Three different atoms in a one-dimensional trap

Atoms A, B and C of masses 1, 1 and 1 move on a continuous line, each in a harmonic trap with ħ = ω = 1. Pairs repel by gδ(x − x′), with g(AB) = 0.5, g(AC) = 10 and g(BC) = 2. E is the lowest level of even parity of the internal motion, without the centre of mass's ½.

Bounds are rounded outwards (lower ones down, upper ones up). Gaps come from the printed numbers.

In mass-scaled coordinates this is a plane oscillator, where a pair of reduced mass μ makes a δ line of strength γ = g√μ: 0.5√(1/2) = 0.35355 for AB, 10√(1/2) = 7.0711 for AC and 2√(1/2) = 1.4142 for BC. Each ordering fills a wedge of angle φ, with cos²φ = (1/2) × (1/2)/1² = 1/4 (60.00°) for BAC, cos²φ = (1/2) × (1/2)/1² = 1/4 (60.00°) for ABC and cos²φ = (1/2) × (1/2)/1² = 1/4 (60.00°) for ACB. Free levels are 1, 3, 3, 3, 5, 5, 5, 5, …, and hard cores on all three pairs give 1 + 180°/60.00° in BAC, so 1 ≤ E ≤ 4.

In the free state with (0, 0) quanta along and across AB, √π V = 0.35355 + 7.0711 + 1.4142 ≈ 8.839, so first order estimates 1 + 8.839/√π = 5.987, beyond even the hard-core value.

Weinstein weakens each line by letting it act on only n Hermite modes. With G their free resolvent, each negative eigenvalue of 1/γ + G(ε) is a level lifted above ε. Take ε = 2.17 and the mode exp(−x²/2), which leaves 1.67 for the motion across. On one line G = Γ(−0.585)/2Γ(−0.085) = 0.1469. Between lines √π G = Σⱼ C(2j, j) 4⁻ʲ cos²ʲφ/(2j + 1 − ε):
AB and AC: −1/1.17 + (1/8)/0.83 + (3/128)/2.83 + (5/1024)/4.83 + 0.00107/6.83 + …, so the whole series gives G = −0.3919
AB and BC: −1/1.17 + (1/8)/0.83 + (3/128)/2.83 + (5/1024)/4.83 + 0.00107/6.83 + …, so G = −0.3919
AC and BC: −1/1.17 + (1/8)/0.83 + (3/128)/2.83 + (5/1024)/4.83 + 0.00107/6.83 + …, so G = −0.3919.
On AB, AC and BC, 1/γ + G = [[2.8284 + 0.1469, −0.3919, −0.3919], [−0.3919, 0.1414 + 0.1469, −0.3919], [−0.3919, −0.3919, 0.7071 + 0.1469]], with eigenvalues −0.0063, 1.04 and 3.08. Of one free level under 2.17, none can stay, so E ≥ 2.17. At 2.22, [[3.019, −0.367, −0.367], [−0.367, 0.332, −0.367], [−0.367, −0.367, 0.898]] lifts zero of one, too few.

Rayleigh–Ritz with polynomials in each wedge's polar coordinates gives upper bounds. Gaps are relative to the shift from 1, about 1.38.
n | trial functions | lower | upper | gap | time
1 | 7 | 2.17 | 2.42 | 18% | 0.11 s
2 | 19 | 2.361 | 2.384 | 1.7% | 0.12 s
4 | 61 | 2.3785 | 2.3828 | 0.31% | 0.15 s
8 | 127 | 2.3815 | 2.3827 | 0.087% | 0.21 s
16 | 271 | 2.38235 | 2.38268 | 0.024% | 0.40 s
32 | 433 | 2.38257 | 2.38268 | 0.0080% | 1.1 s
So 2.38257 ≤ E ≤ 2.38268. Eight modes give 2.188 without AB (whose trial ⟨V⟩ is 0.167), 1.642 without AC (whose trial ⟨V⟩ is 0.104) and 1.983 without BC (whose trial ⟨V⟩ is 0.194).

The same methods enclose the other low levels of this symmetry.
level | free | bounds (lower at n = 8) | all cores hard
second | 3 | [3.409902, 3.409938] | 1 + 180°/60.00° ≈ 4.000 in ABC
third | 3 | [3.834809, 3.834823] | 1 + 180°/60.00° ≈ 4.000 in ACB
fourth | 3 | [4.2850, 4.2881] | 3 + 180°/60.00° ≈ 6.000 in BAC
fifth | 5 | [5.292554, 5.292582] | 3 + 180°/60.00° ≈ 6.000 in ABC
sixth | 5 | [5.418931, 5.418994] | 3 + 180°/60.00° ≈ 6.000 in ACB

Scaling all couplings:
g(AB), g(AC), g(BC) | lower at n = 16 | upper
0.05, 1, 0.2 | 1.396914 | 1.396928
0.25, 5, 1 | 2.06211 | 2.06233
1, 20, 4 | 2.71202 | 2.71237
5, 100, 20 | 3.496913 | 3.496994